Bose–Bose mixture on the chain at filling 1/2 + 1/2

Each site of the infinite chain holds any number of bosons a and b, with n = n_a + n_b. A site has 2 neighbours.
H = −Σ_⟨ij⟩ K_ij + Σ u_i, with K_ij = a_i†a_j + ½b_i†b_j + h.c. and u = 4n_a(n_a − 1) + 4n_b(n_b − 1) + 6n_a n_b.
Bound e, the lowest energy per site at mean density ⟨n_a⟩ = 1/2 and ⟨n_b⟩ = 1/2.

Bounds and percentage ranges are rounded outwards (lower ends down, upper ends up). Gaps and other percentages come from the printed numbers.

Anderson's bound writes H as a sum of overlapping cluster Hamiltonians h, each at least its lowest level. A chemical potential handles the density: replacing u by v = u − 0.76n_b shifts e by −0.38. Each h conserves N = Σ n, so small N can be diagonalized (levels at or near the minimum are rounded down, to certified floors). For the tail of large N, h is bounded by a sum of one-site floors, since K_ij ≤ κ_i + κ_j with κ = n_a + ½n_b, and minimizing over the composition gives u ≥ (7/2)n² − 4n. Of the coefficients of n_a and n_b, the lower is used for n.
A bond has h = −K₁₂ + ½(v₁ + v₂). On |a, b⟩, |ab, 0⟩ (symmetrized) it is [−0.38, −3/2; −3/2, 2.62]. For N = 0…2 the lowest levels, with their (N_a, N_b), are 0, −1 (1, 0), −1.0014 (1, 1). For whole n the floor is 1.75n² − 3n ≥ 2n − 3.25 on each end, so h ≥ 2N − 6.5, which is at least −0.5 from N = 3 on. So e ≥ 0.38 − 1.0014 ≥ −0.622.

For the star of bonds around a site, let h be 0.75u − 1.67n_a − 1.89n_b at the centre, plus the mean of 0.25u + 0.16n_a − 0.1n_b − K over its 2 neighbours. For N = 0…5 the lowest levels, with their (N_a, N_b), are 0, −1.956 (0, 1), −2.171 (1, 1), −2.1785 (1, 2), −1.692 (2, 2), −0.888 (3, 2). For whole n the floor is 2.625n² − 5.67n ≥ 1.3n − 4.345 on the centre and 0.4375n² − 0.92n ≥ 1.3n − 2.7225 on each of 2 tips, so h ≥ 1.3N − 9.79, which is at least −1.99 from N = 6 on. The stars add up to H with u replaced by u − 1.51n_a − 1.99n_b, so e ≥ 1.75 − 2.1785 ≥ −0.429.

Trial states bound e from above. The best Gutzwiller product of one-site states that was found has probabilities P(0), P(1), … ≈ 0.068, 0.865, 0.067, <0.001, … with |⟨a⟩| = 0.44 and |⟨b⟩| = 0.38. From its unrounded amplitudes, on-site energy 0.45603 and hopping −0.53097 give e ≤ −0.074. Products of clusters of 2 sites, holding 1/2 of the bonds, give −0.174. Matrix-product states of bond dimension 2, 4, 8 and 12 give −0.207, −0.337, −0.340 and −0.341.

In the table, a cluster's bonds first have equal weights within a class, each with its share of its ends. Then each u, n_a, n_b and bond gets its own weight. The chemical potential is optimized for every entry. Sectors up to the listed N are certified one by one, on symmetric states, which hold the lowest level by Perron–Frobenius. An asterisk means that the tail's floor is reached, so a higher N could do better. Gaps from the reweighted bounds to −0.341 are relative to T = 0.667, the size of the hopping energy in the matrix-product state.
clusters | sites | N ≤ | states in the largest sector | e ≥ (equal) | e ≥ (reweighted) | gap | seconds
bonds | 2 | 18 | 50 | −0.622 | −0.622 | 42% | 0.4
stars | 3 | 6 | 52 | −0.454 | −0.429 | 13% | 0.2
4 consecutive sites | 4 | 9 | 980 | −0.418 | −0.381 | 6.0% | 2
5 consecutive sites | 5 | 11 | 13260 | −0.397 | −0.361* | 3.0% | 12

For the 5 consecutive sites, leaving the weights of n, of u or of the bonds unoptimized gives −0.382, −0.391 or −0.382. With all weights free, also making equivalent sites agree on every P(n) up to n = 4 gives −0.360. Thus −0.360 ≤ e ≤ −0.341, and the Gutzwiller bound is too high by 40% to 43% of T.

With the hopping scaled by s, using reweighted 4 consecutive sites:
s | e ≥ | Gutzwiller e ≤
1/4 | −0.023 (limited by the tail) | 0.000
1/2 | −0.092 | 0.000
3/4 | −0.212 | 0.000
5/4 | −0.595 | −0.243
3/2 | −0.844 | −0.463
2 | −1.416 | −0.988
As e is concave in s, the true hopping energy at s = 1 is at least (−0.844 + 0.341)/0.5 = −1.006 and at most (−0.341 + 0.212)/0.25 = −0.516.